The saturation field of a Heisenberg magnet on an infinite strip of fused hexagons

Site i has spin sᵢ and spin vector Sᵢ (ħ = 1). H is the sum of h over all shifts of the site numbers by multiples of 4. When −BΣᵢ Sᵢᶻ is added, the fully polarized state is a ground state exactly when B ≥ B*. Enclose B* for
  (a) h = 3S₁·S₂ + S₁·S₃ + S₂·S₄ + 3S₃·S₅ + 3S₄·S₆, with all spins 1/2
  (b) h = S₁·S₂ + S₁·S₃ + S₂·S₄ + S₃·S₅ + S₄·S₆, with all spins 1/2
  (c) h = 3S₁·S₂ + 2S₁·S₃ + 2S₂·S₄ + 2S₃·S₅ + 2S₄·S₆, with all spins 1
  (d) h = S₁·S₂ + S₁·S₃ + S₂·S₄ + S₃·S₅ + S₄·S₆, with spin 1 on sites 1 and 2; 3/2 on sites 3 and 4

Bounds are rounded outwards (lower ones down, upper ones up). Percentages come from the rounded numbers as printed.

(a) Put nᵢ = sᵢ − Sᵢᶻ ≥ 0 and let J be the couplings. Counted from the polarized state, the energy is Σ Jnᵢnⱼ + Σ (B − Σⱼ Jsⱼ)nᵢ plus the transverse exchange. With |A|² = A†A, that exchange is the cross part of W/2, where
  W = 3|S₁⁺ + S₂⁺|² + (1/2)|S₁⁺ + 2S₃⁺|² + (1/2)|S₂⁺ + 2S₄⁺|² + (3/2)|2S₃⁺ + S₅⁺|² + (3/2)|2S₄⁺ + S₆⁺|² + translates.
The rest of W is Σ κᵢSᵢ⁻Sᵢ⁺, and Sᵢ⁻Sᵢ⁺ = nᵢ(2sᵢ + 1 − nᵢ) ≤ 2sᵢnᵢ. Both W and Σ Jnᵢnⱼ are nonnegative and can be dropped. So no number of flips lowers the energy once B ≥ Σⱼ Jsⱼ + κᵢsᵢ at every site:
site | Σⱼ Jsⱼ | κᵢ | field
1 | 7/2 | 3 + 1/2 + 3/2 = 5 | 6
2 | 7/2 | 3 + 1/2 + 3/2 = 5 | 6
3 | 2 | 2 + 6 = 8 | 6
4 | 2 | 2 + 6 = 8 | 6
So B* ≤ 6.

One magnon, made by Σ uᵢSᵢ⁻, lowers the energy if B < Σ Jsᵢsⱼ(uᵢ − uⱼ)²/Σ sᵢuᵢ². With u = (2, −2, −1, 1) in every cell,
  B* ≥ [(3/4)·4² + 2·3²]/[2² + 1²] = 6. The bounds meet, so B* = 6.

(b) Now
  W = |S₁⁺ + S₂⁺|² + (1/6)|2S₁⁺ + 3S₃⁺|² + (1/6)|2S₂⁺ + 3S₄⁺|² + (1/4)|2S₃⁺ + S₅⁺|² + (1/12)|3S₃⁺ + 2S₅⁺|² + (1/4)|2S₄⁺ + S₆⁺|² + (1/12)|3S₄⁺ + 2S₆⁺|² + translates.
It is enough that B reach these fields:
site | Σⱼ Jsⱼ | κᵢ | field
1 | 3/2 | 1 + 2/3 + 1/4 + 1/3 = 9/4 | 21/8
2 | 3/2 | 1 + 2/3 + 1/4 + 1/3 = 9/4 | 21/8
3 | 1 | 3/2 + 1 + 3/4 = 13/4 | 21/8
4 | 1 | 3/2 + 1 + 3/4 = 13/4 | 21/8
So B* ≤ 21/8.

With u = (3, −3, −2, 2) in every cell,
  B* ≥ [(1/4)·6² + 5²]/[3² + 2²] = 34/13 ≥ 2.6153.

Hence 2.6153 ≤ B* ≤ 2.625, a gap of 0.37% of the lower bound.

(c) Now
  W = 3|S₁⁺ + S₂⁺|² + |S₁⁺ + 2S₃⁺|² + |S₂⁺ + 2S₄⁺|² + |2S₃⁺ + S₅⁺|² + |2S₄⁺ + S₆⁺|² + translates.
It is enough that B reach these fields:
site | Σⱼ Jsⱼ | κᵢ | field
1 | 7 | 3 + 1 + 1 = 5 | 12
2 | 7 | 3 + 1 + 1 = 5 | 12
3 | 4 | 4 + 4 = 8 | 12
4 | 4 | 4 + 4 = 8 | 12
So B* ≤ 12.

With u = (2, −2, −1, 1) in every cell,
  B* ≥ [3·4² + 8·3²]/[2·2² + 2·1²] = 12. The bounds meet, so B* = 12.

(d) Now
  W = |S₁⁺ + S₂⁺|² + (1/12)|2S₁⁺ + 3S₃⁺|² + (1/24)|3S₁⁺ + 4S₃⁺|² + (1/12)|2S₂⁺ + 3S₄⁺|² + (1/24)|3S₂⁺ + 4S₄⁺|² + (1/6)|3S₃⁺ + 2S₅⁺|² + (1/6)|3S₄⁺ + 2S₆⁺|² + translates.
It is enough that B reach these fields:
site | Σⱼ Jsⱼ | κᵢ | field
1 | 4 | 1 + 1/3 + 3/8 + 2/3 = 19/8 | 51/8
2 | 4 | 1 + 1/3 + 3/8 + 2/3 = 19/8 | 51/8
3 | 2 | 3/4 + 2/3 + 3/2 = 35/12 | 51/8
4 | 2 | 3/4 + 2/3 + 3/2 = 35/12 | 51/8
So B* ≤ 51/8.

With u = (2, −2, −1, 1) in every cell,
  B* ≥ [4² + 6·3²]/[2·2² + 3·1²] = 70/11 ≥ 6.3636.

Hence 6.3636 ≤ B* ≤ 6.375, a gap of 0.18% of the lower bound.